Bounds on ground-state correlations in the Kondo–Heisenberg model on the honeycomb lattice at n = 1/3

Spin-½ electrons move on an infinite two-dimensional lattice with sites A and B in each cell. Each site i also has a localized spin ½, labelled i′. Each cell's bonds, with the far end's cell offset in brackets, are A–B, B–A(1,0), B–A(0,1). Each site has three bonds.

  H = Σ_bonds [−t T_ij + J′ S_i′·S_j′] + Σ_sites J_K S_i·S_i′,

with T_ij = Σ_σ (c†_iσ c_jσ + h.c.), n_i = n_i↑ + n_i↓ and S_i the spin at i. Here t = 1, J′ = 1 and J_K = 0.5. There are n = 1/3 electrons per site, or 2/3 per cell, and e is the ground-state energy per site. What can be proved about ⟨S(A00)·S(A00′)⟩ and ⟨T(A00,B00)⟩ and about other local means, in any ground state averaged over the translations and point symmetries of H? Sites are named by position, so B10 is site B of cell (1,0).

Bounds and proved ranges are rounded outwards (lower ends down, upper ends up), and a tiny safety margin can shift even round values. Percentages and ratios come from the printed numbers.

Averaging also over spin rotations changes none of the means bounded here. The state's expectation values (moments) have the given density, and obey four more kinds of constraint. Minimizing and maximizing a mean over all symmetric moments that do so is a semidefinite program, whose dual certifies the range.

Positivity: ⟨O†O⟩ ≥ 0 for every O on one bond, and for all linear combinations of the following. Operators are taken from windows: those of radius 0 to 2, counted in bonds, around the sites A00 B00 A01 hold 3, 8 and 17 sites. The largest supplies c_i; {b_i, S_i′ c_i}. That of radius 1 supplies S_i; {n_i, n_i², S_i S_i′}; c_i c_i; c†_i c_j; c_i c_j; ñ_i c_j; S_i c_j; c†_i c_j c_j. Here a pair i, j is a bond; ñ_i = n_i − 1; b_iσ = (2n_i,−σ − 1)c_iσ. Adjoints and all spin components are included, and an index may be primed. These involve 789 moments and give e ≥ −1.975.

Energy: a ground state lies below every trial state. Uncorrelated sites, filled at random so as to minimize just the on-site terms, have energy −0.125. A Fermi sea among frozen local spins (hardly any net spin) gives e ≤ −1.188. Separate strips holding 5/6 of the bonds, in matrix-product states of bond dimension 120, give e ≤ −1.230. So the moments' energy is held below −1.230.

Stationarity: ⟨[H, O]⟩ = 0 for every number-conserving O. A search among O of low degree gave three independent equations with no new moments, raising the bound to −1.958.

Stability: the state is a ground state of H − μN for some chemical potential μ, so ⟨O†[H − μN, O]⟩ ≥ 0. This is imposed for linear combinations of one-site operators from the window of radius 1. Since μ is unknown, they have to conserve N. For Hermitian O it is the sum rule ⟨[O, [H, O]]⟩ ≥ 0, and with d_i = n_i↑ n_i↓ and X_ij = Σ_σ (c†_iσ c_jσ + h.c.) n_i,−σ:
  O = n(A00) gives 3⟨T(A00,B00)⟩ ≥ 0;
  O = d(A00) gives 3⟨X(A00,B00)⟩ ≥ 0;
  O = Sᶻ(A00) gives −(1/3)⟨S(A00)·S(A00′)⟩ + 0.75⟨T(A00,B00)⟩ ≥ 0.

The table has the proved ranges as constraints are added, and then as some are weakened again.
constraints | ⟨S(A00)·S(A00′)⟩ | ⟨T(A00,B00)⟩ | seconds
single bonds and energy | −0.231 to 0.084 | 0.061 to 0.667 | <0.1
positivity and energy | −0.216 to 0.084 | 0.069 to 0.567 | 5
+ stationarity | −0.203 to 0.076 | 0.070 to 0.567 | 4
+ stability | −0.203 to 0.076 | 0.070 to 0.567 | 6
all four, with the mean-field ceiling −1.188 | −0.212 to 0.079 | 0.042 to 0.567 | 7
no energy ceiling | −0.251 to 0.084 | −0.001 to 0.567 | 5
no energy ceiling and no stability | −0.251 to 0.084 | −0.567 to 0.567 | 4
For ⟨S(A00)·S(A00′)⟩, stationarity narrows the range by 7.0%. With no ceiling it is 1.2 times as wide. For ⟨T(A00,B00)⟩, stationarity narrows the range hardly at all. With no ceiling it is 1.1 times as wide, and there stability cuts 50% of the range.

With all constraints, and P_ij = c†_i↑ c†_i↓ c_j↓ c_j↑ + h.c., the proved ranges are these, beside uncertified values.
mean | bonds apart | proved range | best trial state | mean field
⟨d(A00)⟩ | 0 | 0.000 to 0.155 | 0.030 | 0.028
⟨T(A00,B00)⟩ | 1 | 0.070 to 0.567 | 0.492 | 0.541
⟨T(A00,A01)⟩ | 2 | −0.322 to 0.544 | 0.264 | 0.337
⟨S(A00)·S(A00′)⟩ | 0 | −0.203 to 0.076 | −0.015 | −0.004
⟨S(A00′)·S(B00′)⟩ | 1 | −0.750 to −0.247 | −0.324 | −0.250
⟨S(A00)·S(B00)⟩ | 1 | −0.123 to 0.075 | −0.029 | −0.027
⟨S(A00)·S(A01)⟩ | 2 | −0.125 to 0.248 | −0.011 | −0.011
⟨S(A00′)·S(A01′)⟩ | 2 | −0.247 to 0.250 | 0.120 | 0.250
⟨n(A00) n(B00)⟩ | 1 | 0.000 to 0.603 | 0.069 | 0.075
⟨n(A00) n(A01)⟩ | 2 | 0.000 to 0.634 | 0.093 | 0.097
⟨P(A00,B00)⟩ | 1 | −0.299 to 0.228 | 0.038 | 0.037

The sign of the spin correlation is antiferromagnetic for ⟨S(A00′)·S(B00′)⟩, and left open for ⟨S(A00)·S(A00′)⟩, ⟨S(A00)·S(B00)⟩, ⟨S(A00)·S(A01)⟩ and ⟨S(A00′)·S(A01′)⟩. The ranges prove, for instance, ⟨S(A00)·S(B00)⟩ > ⟨S(A00′)·S(B00′)⟩. They exclude none of the mean-field values. The energy itself is known to 66% of the 1.105 gained over the uncorrelated sites: −1.958 ≤ e ≤ −1.230.